Stretching zero-point energy of ethanethioic S-acid

Consider the 7 bonds of ethanethioic S-acid (SMILES CC(=O)S), with the dihedral O–C–S–H near 0°, leaving out all other motion: 1 is C–C (1.514 Å, a = 1.87 Å⁻¹); 2 is C–S (1.818 Å, a = 1.73 Å⁻¹); 3 is C–O (1.201 Å, a = 2.25 Å⁻¹); 4 and 5 are C–H (1.102 Å, a = 1.92 Å⁻¹); 6 is C–H (1.098 Å, a = 1.91 Å⁻¹); 7 is S–H (1.352 Å, a = 1.73 Å⁻¹). With Δrᵢ a bond's extension and aᵢ its Morse parameter, let xᵢ = aᵢΔrᵢ ∈ ℝ, pᵢ = −i∂/∂xᵢ and yᵢ = 1 − exp(−xᵢ). Wilson's kinetic matrix and B3LYP/def2-SVP force constants, rounded and without couplings under 0.4%, give symmetric matrices g and f. In cm⁻¹, H = p·gp + y·fy, with

p·gp = 9.82p₁² + 5.78p₂² + 12.4p₃² + 66.8(p₄² + p₅²) + 66.1p₆² + 51.6p₇² − 3.5(p₁p₂ + p₁p₄ + p₁p₅ + p₄p₆ + p₅p₆) − 6.7p₁p₃ − 3.3p₁p₆ − 5.9p₂p₃ − 0.22p₂p₇ − 3.1p₄p₅,
y·fy = 31200y₁² + 22300y₂² + 69300y₃² + 36300(y₄² + y₅²) + 37600y₆² + 35000y₇² + 4900y₁y₂ + 7200y₁y₃ + 720(y₁y₄ + y₁y₅) + 400y₁y₆ − 310y₁y₇ + 14000y₂y₃ + 250y₂y₇ + 300y₄y₅.

Bound its lowest eigenvalue E. All claims are about this model, not about experiment.

Bounds, including any figure marked "at least", are rounded outwards (lower ones down, upper ones up); within lower bounds, ε and d·η/2 are rounded up, and the bonds' energies down. The percentages below come from the printed numbers.

Uncoupled, each bond would be a Morse oscillator with energy √(gᵢᵢfᵢᵢ) − gᵢᵢ/4, in all 551.065 + 357.573 + 923.895 + 2·1540.490 + 1559.977 + 1330.975 = 7804.465. Since |2gᵢⱼpᵢpⱼ| ≤ ε(gᵢᵢpᵢ² + gⱼⱼpⱼ²) for ε = |gᵢⱼ|/√(gᵢᵢgⱼⱼ), and likewise for f, paying for the cross terms leaves the shares (0.26, 0.411, 0.347, 0.88, 0.88, 0.881, 0.993) of the gᵢᵢ and (0.796, 0.723, 0.743, 0.984, 0.984, 0.994, 0.99) of the fᵢᵢ. So E ≥ 251.17 + 195.11 + 469.61 + 2·1434.34 + 1460.72 + 1319.64 = 6564.93, and with one quantum in bond 2 the next level is at least 6951.59.

Completing a square with any vector field F(x) gives p·gp ≥ div F − F·g⁻¹F. Take F = N(y − η) for a matrix N with diagonal d, so that div F = Σdᵢ(1 − yᵢ), and put η = f⁻¹d/2. What remains is a quadratic form, and

E ≥ tr N − d·η/2 whenever f − Nᵀg⁻¹N ⪰ 0.

For N = diag(306.2, 222, 666.5, 1476.1, 1476.1, 1490.3, 1340.1) that matrix has the pivots 18700, 10700, 15000, 2950, 2360, 181, 3.60, and E ≥ 6977.3 − 59.77. The choice N = √(gf) makes the matrix vanish. Its trace is half the sum of the harmonic frequencies 611.2, 1048.0, 1841.8, 2687.7, 3051.0, 3143.8, 3186.2, which before their rounding is at least 7784.85. It has d = (526.24, 319.69, 906.03, 1556.54, 1556.54, 1575.93, 1343.87) and η = (0.00689, 0.00451, 0.00572, 0.0213, 0.0213, 0.0209, 0.0192), whose unrounded values give d·η/2 ≤ 67.65.

From above, take the product of exp(−bᵢ(1 − mᵢ)xᵢ + bᵢyᵢ), with b = (56.37, 62.11, 74.76, 23.31, 23.31, 23.85, 26.04) and means ⟨y⟩ = m = (0.00726, 0.00533, 0.00577, 0.0213, 0.0213, 0.0209, 0.0192). Its energy is 3868.79 (kinetic) + 3869.13 (variances) + 68.17 (m·fm). Ritz's method multiplies it by polynomials in y. Each distance below is to the best opposite bound, 7717.20 or 7717.48, relative to the anharmonic correction 67.65.

method | bound | distance | time
N diagonal | ≥ 6917.53 | 1180% | 50 ms
N on bonds that meet (27 entries) | ≥ 7712.4 | 7.5% | 40 ms
N full (49 entries) | ≥ 7717.20 | 0.41% | 10 ms
degree 0 (1 function) | ≤ 7806.1 | 131% | 40 ms
degree 2 (36 functions) | ≤ 7725.2 | 12% | 50 ms
degree 4 (330 functions) | ≤ 7718.3 | 1.6% | 60 ms
degree 6 (1716 functions) | ≤ 7717.55 | 0.52% | 100 ms
degree 8 (6435 functions) | ≤ 7717.48 | 0.41% | 300 ms

Temple's inequality cannot start, since 6951.59 is 766 below the trial energy. So 7717.20 ≤ E ≤ 7717.48 for ethanethioic S-acid, and the uncoupled value is too high by at least 86.

Forcing some entries of N to zero, and maximizing its trace again, shows what the 5 kinds of pair with the largest |NᵢⱼNⱼᵢ| are worth; the loss is the fall in the lower bound. Couplings are relative to the geometric mean of the diagonal, and the correlation of the y's is the Ritz state's.

pairs | bonds | in g | in f | correlation | loss
(1,3) | C–C, C–O | −0.304 | 0.077 | −0.180 | 180
(1,2) | C–C, C–S | −0.232 | 0.093 | −0.181 | 100
(2,3) | C–S, C–O | −0.348 | 0.178 | −0.243 | 130
(1,6) | C–C, C–H | −0.065 | 0.006 | −0.032 | 31
(1,4) (1,5) | C–C, C–H | −0.068 | 0.011 | −0.036 | 51

For other masses, recalculate the full N, and the Ritz value at degree 8 with b and m adapted to the new g. A deuteron on bond 4 makes g₄₄ = 35.99 and 7309.43 ≤ E ≤ 7309.71. A deuteron on bond 6 makes g₆₆ = 35.61 and 7304.29 ≤ E ≤ 7304.58. A deuteron on bond 7 makes g₇₇ = 26.59 and 7344.28 ≤ E ≤ 7344.56. In this model deuterium therefore prefers bond 6 (C–H), by at least 4.8 cm⁻¹.

Gaps and ratios use the printed bounds unless stated. Intermediate decimals and uncertified values are each rounded from full precision. The final lower bound is that of the full N, kept to eight decimals.